How strongly is ⁴⁰Ca²⁺–⁴He bound?

Let ρ = r/(2.4 Å) > 0 be the scaled separation in ⁴⁰Ca²⁺–⁴He, and u = 1/ρ. At rotational quantum number J, in cm⁻¹,

H = −B d²/dρ² + BJ(J + 1)u² + V, B = 0.8045, V = −1560u⁴ + 1300u⁶ − 6470u⁸ + 8970u¹⁰ − 4070u¹² + 610u¹⁴.

B belongs to the reduced mass 3.638 daltons. V was fitted to counterpoise-corrected CCSD(T) energies in a diffuse triple-zeta basis from 1.9 to 6.3 Å (rms error 0.3% of the depth), so its coefficients are not the true long-range constants. The rounded numbers define H, whose continuum starts at 0.

Bound the lowest energy E at J = 0, and find the highest J at which H has a negative eigenvalue. All claims are about this model, not about experiment.

Bounds, including the tabulated min U and any figure marked "at least" or "at most", are rounded outwards (lower ones down, upper ones up). The percentages below come from the printed numbers.

V is lowest at u = 1.0188 (r = 2.356 Å), so E ≥ −1227.8. The harmonic quantum there is 282.5. For any W(u), H = B(−d/dρ + W)(d/dρ + W) + U at J = 0, with U = V − 0.8045(W² + u² dW/du), so E ≥ min U. The wall 610u¹⁴ keeps U bounded below only if W has degree at most 7, with a top coefficient of at most 27.6 in size. With a constant and one power, the bounds and their slack (the distance to the best upper bound below, −1091.5671) are:

W | min U | slack/zero-point energy (136)
38 − 38u | −1197 | 78%
38 − 38u² | −1165 | 54%
37.5 − 37u³ | −1134 | 31%
27 − 25.5u⁴ | −1141 | 36%
16 − 14.8u⁵ | −1163 | 53%
10 − 8.7u⁶ | −1182 | 66%
6 − 5u⁷ | −1196 | 77%

The best of these has U ≈ −1131.33 + 2232.49u³ − 1470.70u⁴ + 198.64u⁶ − 6470.00u⁸ + 8970.00u¹⁰ − 4070.00u¹² + 610.00u¹⁴, with minima −1131.3 at u = 0 and −1133.8 at u = 1.02. Each row below adds the power for which the search found the highest bound (the time is for its last solution alone):

added | W | min U | slack | time
u | 33 + 16.9u − 48.8u³ | −1118 | 19% | 300 ms
u⁷ | −36.8419 + 147.4423u − 115.5613u³ + 5.632u⁷ | −1091.98 | 0.30% | 400 ms
u⁵ | 36.831723 − 6.14075u + 22.43175u³ − 73.00484u⁵ + 20.54246u⁷ | −1091.5764 | 0.0068% | 200 ms

From above, ρ^165 exp(−165ρ) has ⟨uⁿ⟩ = 330ⁿ(330 − n)!/330!. Its kinetic energy is 66.573 and ⟨V⟩ = −1588.726 + 1360.801 − 7047.513 + 10294.162 − 4982.877 + 806.784, so E ≤ −1090.79. With the same exponential, Ritz's method gives −1091.554 with ρ^164 to ρ^167 and −1091.5671 with ρ^162 to ρ^171. The dissociation energy of ⁴⁰Ca²⁺–⁴He thus lies in [1091.5671, 1091.5764] cm⁻¹, at least 88.9% of the well's depth. The harmonic level, min V plus half the quantum or −1086.55, is too high by at least 5.0.

Rotation unbinds the pair once 0.8045J(J + 1) + U/u² ≥ 0 everywhere. With W = 0, V/u² ≥ −1261.57, which rules out J ≥ 40. With W = 27.96305u + 85.519284u² − 344.978704u³ + 631.16828u⁴ − 640.54038u⁵ + 258.257048u⁶ − 26.423788u⁷,

U/u² ≈ −651.561 − 3985.331u + 8910.327u² + 17040.283u³ − 149896.763u⁴ + 425615.486u⁵ − 716705.245u⁶ + 797487.487u⁷ − 598049.852u⁸ + 293001.996u⁹ − 84960.632u¹⁰ + 10980.024u¹¹ + 48.285u¹² ≥ −1165.494,

and 0.8045·38·39 = 1192.269 rules out J ≥ 38. At J = 37, 60 powers of ρ give an energy of at most −29.5. So the last bound rotational level of ⁴⁰Ca²⁺–⁴He has J = 37.

Gaps and ratios use the printed bounds unless stated. Intermediate decimals and uncertified values are each rounded from full precision, but the harmonic level uses the printed min V and quantum. The final lower bound is that of the W with 5 adjustable terms.